Casimir bounds for Cr₈ as an 8-site fragment of the honeycomb lattice

All 8 sites are Cr³⁺ (s = 3/2). H = Σ J Sᵢ·Sⱼ over 7 bonds (model values, cm⁻¹):
J = 12 on 1–3, 2–4, 3–5, 4–5, 4–7, 6–7, 7–8
Bound E₀, the lowest of its 65,536 energies, by splitting H into solvable pieces.

Bounds are rounded outwards (lower ones down, upper ones up). Gaps, the slack and its shares come from the printed numbers.

If H is a sum of pieces, E₀ is at least the sum of their lowest eigenvalues. S(A) sums the spins on the sites A, so S(A)² = Σ s(s+1) + 2Σ Sᵢ·Sⱼ. Two such spins of sizes a and b, coupled to c (written a ⊗ b → c), have S(A)·S(B) = [c(c+1) − a(a+1) − b(b+1)]/2. Images are under (6 8).

Minimizing each bond, E₀ ≥ −7×12×(3/2)×(3/2 + 1) = −315. That would need S₄·S(2,5,7) = −3×3.75 = −11.25, below its minimum −8.25.

A star is a site with some of its neighbours. A linear program shares the couplings among stars:
  12 S₇·S(4,6,8) ≥ −12×(3/2)×(9/2 + 1) = −99
  12 S₃·S(1,5) ≥ −12×(3/2)×(3 + 1) = −72
  12 S₄·S(2,5) ≥ −12×(3/2)×(3 + 1) = −72
So E₀ ≥ −99 − 72 − 72 = −243.

Any state's mean energy bounds E₀ from above. A collinear state with 3, 4, 6, 8 down satisfies every bond and gives −7×27 = −189. In a coupled state Sᵢ acts as gᵢS(A) (projection theorem), with g = 1 at first. Joining A to B adds the energy K times the product S(A)·S(B), where K = Σ J gᵢgⱼ over the bonds between them:
  Align S(1,5) to 3: g = 1/2.
  Align S(2,7) to 3: g = 1/2.
  Align S(4,6,8) to 9/2: g = 1/3.
  S(1,5) with S₃, 3 ⊗ 3/2 → 3/2: product (3.75 − 12 − 3.75)/2 = −6, K = 2×12×(1/2) = 12, energy −72; g scales by (12 − 6)/3.75 = 8/5 and −3/5.
  S(1,3,5) with S(2,7), 3/2 ⊗ 3 → 9/2: product (24.75 − 3.75 − 12)/2 = 4.5, K = 0, energy 0; g scales by (3.75 + 4.5)/24.75 = 1/3 and 2/3.
  S(1,2,3,5,7) with S(4,6,8), 9/2 ⊗ 9/2 → 0: product (0 − 24.75 − 24.75)/2 = −24.75, K = 4×12×(1/3)×(1/3) + 12×(4/15)×(1/3) = 6.4, energy −158.4.
So E₀ ≤ −72 − 158.4 = −230.4, with S = 0.

method | certified E₀ | relative gap to −235.38
7 bonds | ≥ −315.00 | 34%
+ 10 stars | ≥ −243.00 | 3.2%
+ mixtures of S(A)², S(B)², S(A)·S(B) (0.1 s) | ≥ −243.00 | 3.2%
SDP, ⟨O†O⟩ ≥ 0 for O linear in the spins (22 moments, <0.1 s) | ≥ −315.01 | 34%
SDP, O quadratic (296 moments, 0.1 s) | ≥ −235.81 | 0.18%
collinear | ≤ −189.00 | 20%
coupled | ≤ −230.40 | 2.1%
matrix-product state (16 multiplets kept, S = 0, 0.3 s) | ≤ −235.38 | 0

Uncertified ⟨Sᵢ·Sⱼ⟩, averaged over images, in the matrix-product state (coupled state in brackets): −3.16 (−3.00) on 1–3, −2.96 (−2.75) on 2–4, −2.73 (−3.00) on 3–5, −2.65 (−2.20) on 4–5, −2.35 (−2.75) on 4–7, −2.88 (−2.75) on 6–7. The last split's slack, −235.38 + 243 = 7.62, divides among its pieces by how far their means in that state (from unrounded correlations) exceed their minima:
piece | mean | minimum | share with images
12 S₄·S(2,5) | −67.33 | −72 | 61%
12 S₇·S(4,6,8) | −97.37 | −99 | 21%
12 S₃·S(1,5) | −70.7 | −72 | 17%
Rounding makes the shares total 99%.